Temple's bound by hand for the lowest Pᵉ level of charges −3, −2, +10 with masses 1, 2, ∞

Particles 1, 2 and 3 have charges −3, −2, +10 and masses 1, 2, ∞, and move in continuous space. With ħ = 1,
H = p₁²/2 + p₂²/4 − 30/r₁ − 20/r₂ + 6/r₁₂,
where r₁ and r₂ are measured from particle 3.
The Pᵉ sector has L = 1 and even parity. It has no s orbitals, so its continuum starts at E∞ = −112.5, the 2p energy of the pair (1, 3). Enclose its lowest level E₁ with a single exponential, relative to the binding energy B = E∞ − E₁.

Bounds are rounded outwards (lower ones down, upper ones up). Gaps and the final percentages come from the printed numbers.

The next level. Removing the positive term 6/r₁₂ lowers the first levels to −212.5 (2p2p), −156.9444… (2p3p), −150 (3p2p) and −137.5 (2p4p). On 2p2p, 2p3p and 3p2p, r₁₂ has the matrix D ≈ [0.2124, −0.03046, −0.04995; −0.03046, 0.3597, −0.004457; −0.04995, −0.004457, 0.4389], and by Cauchy–Schwarz 1/r₁₂ is at least the operator that is D⁻¹ on them and 0 elsewhere (Bazley's projection). Adding 6D⁻¹ to their energies gives [−183.0953, 2.5318, 3.3722; 2.5318, −140.0437, 0.4598; 3.3722, 0.4598, −135.9410], with eigenvalues −183.48, −140.00 and −135.61. 2p4p and the higher states stay put, so, rounding down, E₂ ≥ −140. With no level in between, (H − E₁)(H + 140) ≥ 0, which is Temple's E₁ ≥ ⟨H⟩ − σ²/(−140 − ⟨H⟩) for a state with ⟨H⟩ < −140 and variance σ².

An uncorrelated function. Take φ = A exp(−14r₁ − 19.5r₂), with wⱼ = xⱼ + iyⱼ, A = w₁z₂ − z₁w₂ and θᵢ the angle at particle i:
Hφ/φ = −193.0625 − 2/r₁ − 0.5/r₂ + 6/r₁₂.
Here ⟨1/r₁⟩ = 7, ⟨1/r₂⟩ = 9.75 and ⟨1/r₁₂⟩ ≈ 5.30695, so ⟨H⟩ ≈ −193.0625 − 14.0000 − 4.8750 + 31.8417 = −180.0958, which rounds up to −180.095. Also ⟨1/r₁₂²⟩ ≈ 35.0109, ⟨1/r₁²⟩ = 196/3, ⟨1/(r₁r₁₂)⟩ ≈ 42.7209, ⟨1/r₂²⟩ = 126.75 and ⟨1/(r₂r₁₂)⟩ ≈ 55.7434. The covariances of 1/r₁, 1/r₂ and 1/r₁₂ are
[16.3, 0, 5.57; 0, 31.7, 4.00; 5.57, 4.00, 6.85].
Weighted by the coefficients in Hφ/φ, the diagonal gives 65 + 8 + 247 and the cross terms −158, so σ² ≈ 162. Subtracting 162/40.095 gives −184.14 ≤ E₁ ≤ −180.095.

A correlated function. Take φ = A exp(−14.5r₁ − 20r₂ + 1.15r₁₂):
Hφ/φ ≈ −206.11688 − 1/r₁ + 2.55/r₁₂ + 16.675 cos θ₁ + 11.5 cos θ₂.
Here ⟨1/r₁⟩ ≈ 6.80428, ⟨1/r₁₂⟩ ≈ 5.04496, ⟨cos θ₁⟩ ≈ 0.775167 and ⟨cos θ₂⟩ ≈ 0.561996, so ⟨H⟩ ≈ −206.11688 − 6.80428 + 12.86465 + 12.92591 + 6.46295 = −180.66765, which rounds up to −180.6676. The covariances of 1/r₁, 1/r₁₂, cos θ₁ and cos θ₂ are
[15.84, 5.334, −0.5273, 0.5334; 5.334, 6.089, −0.2477, −0.1796; −0.5273, −0.2477, 0.06386, −0.02477; 0.5334, −0.1796, −0.02477, 0.1308].
Weighted by the coefficients in Hφ/φ, the diagonal gives 15.84 + 39.59 + 17.76 + 17.30 and the cross terms −62.98, so σ² ≈ 27.51. Subtracting 27.51/40.6676 gives −181.345 ≤ E₁ ≤ −180.6676.

For scale, a separate calculation with 91 Hylleraas terms gives −180.865551 ≤ E₁ ≤ −180.865499, whose upper end gives B ≈ 68.4. These are several choices of exp(−αr₁ − βr₂ + γr₁₂), some tuned on a coarse grid:
choice | α, β, γ | E₁ ≤ | σ² | E₁ ≥ | gap/B
hydrogenic | 15, 20, 0 | −178.946 | 272.4 | −185.95 | 0.10
tuned for ⟨H⟩ at γ = 0 | 13.5, 19, 0 | −180.302 | 164.5 | −184.39 | 0.060
tuned for Temple at γ = 0 | 14, 19.5, 0 | −180.095 | 162 | −184.14 | 0.059
tuned for ⟨H⟩ | 14.5, 19.5, 1.15 | −180.750 | 25.43 | −181.375 | 0.0091
tuned for Temple | 14.5, 20, 1.15 | −180.6676 | 27.51 | −181.345 | 0.0099
exact cusps | 15, 20, 2 | −180.410 | 77.9 | −182.338 | 0.028

One more term, ψ = (1 + t f) A exp(−14.5r₁ − 20r₂ + 1.15r₁₂), with t chosen for the lower bound:
f | t | E₁ ≤ | σ² | E₁ ≥ | gap/B
r₁₂² | −0.38 | −180.624 | 27.72 | −181.307 | 0.010
r₁r₂ cos θ₃ | 1.2 | −180.694 | 23.32 | −181.268 | 0.0084
(r₁ − r₂)² | 0.92 | −180.688 | 22.57 | −181.243 | 0.0081
r₁r₂ | −0.89 | −180.618 | 27.9 | −181.305 | 0.010
r₁ | −0.2 | −180.639 | 27.0 | −181.304 | 0.0097
r₂ | 0.18 | −180.710 | 25.17 | −181.329 | 0.0090
r₂² | 2 | −180.769 | 22.03 | −181.310 | 0.0079
The table leaves out f = r₁₂ and (r₁₂ − r₂), each of which removes under 3% of the lower bound's error. For f = (r₁ − r₂)², in Lehmann's form, E₁ ≥ −140 + ‖(H + 140)ψ‖²/⟨ψ|H + 140|ψ⟩ ≈ −140 − (1681.37 + 38.9765t + 4.44094t²)/(40.6676 + 1.16272t − 0.0108063t²), which at t = 0.92 is at least −181.243.

Measured from −180.865499, that function's upper bound is 0.26% of B higher and its lower bound 0.55% lower, against 46% without repulsion. Bazley's small matrix itself gives E₁ ≥ −183.5, which is 3.9% lower.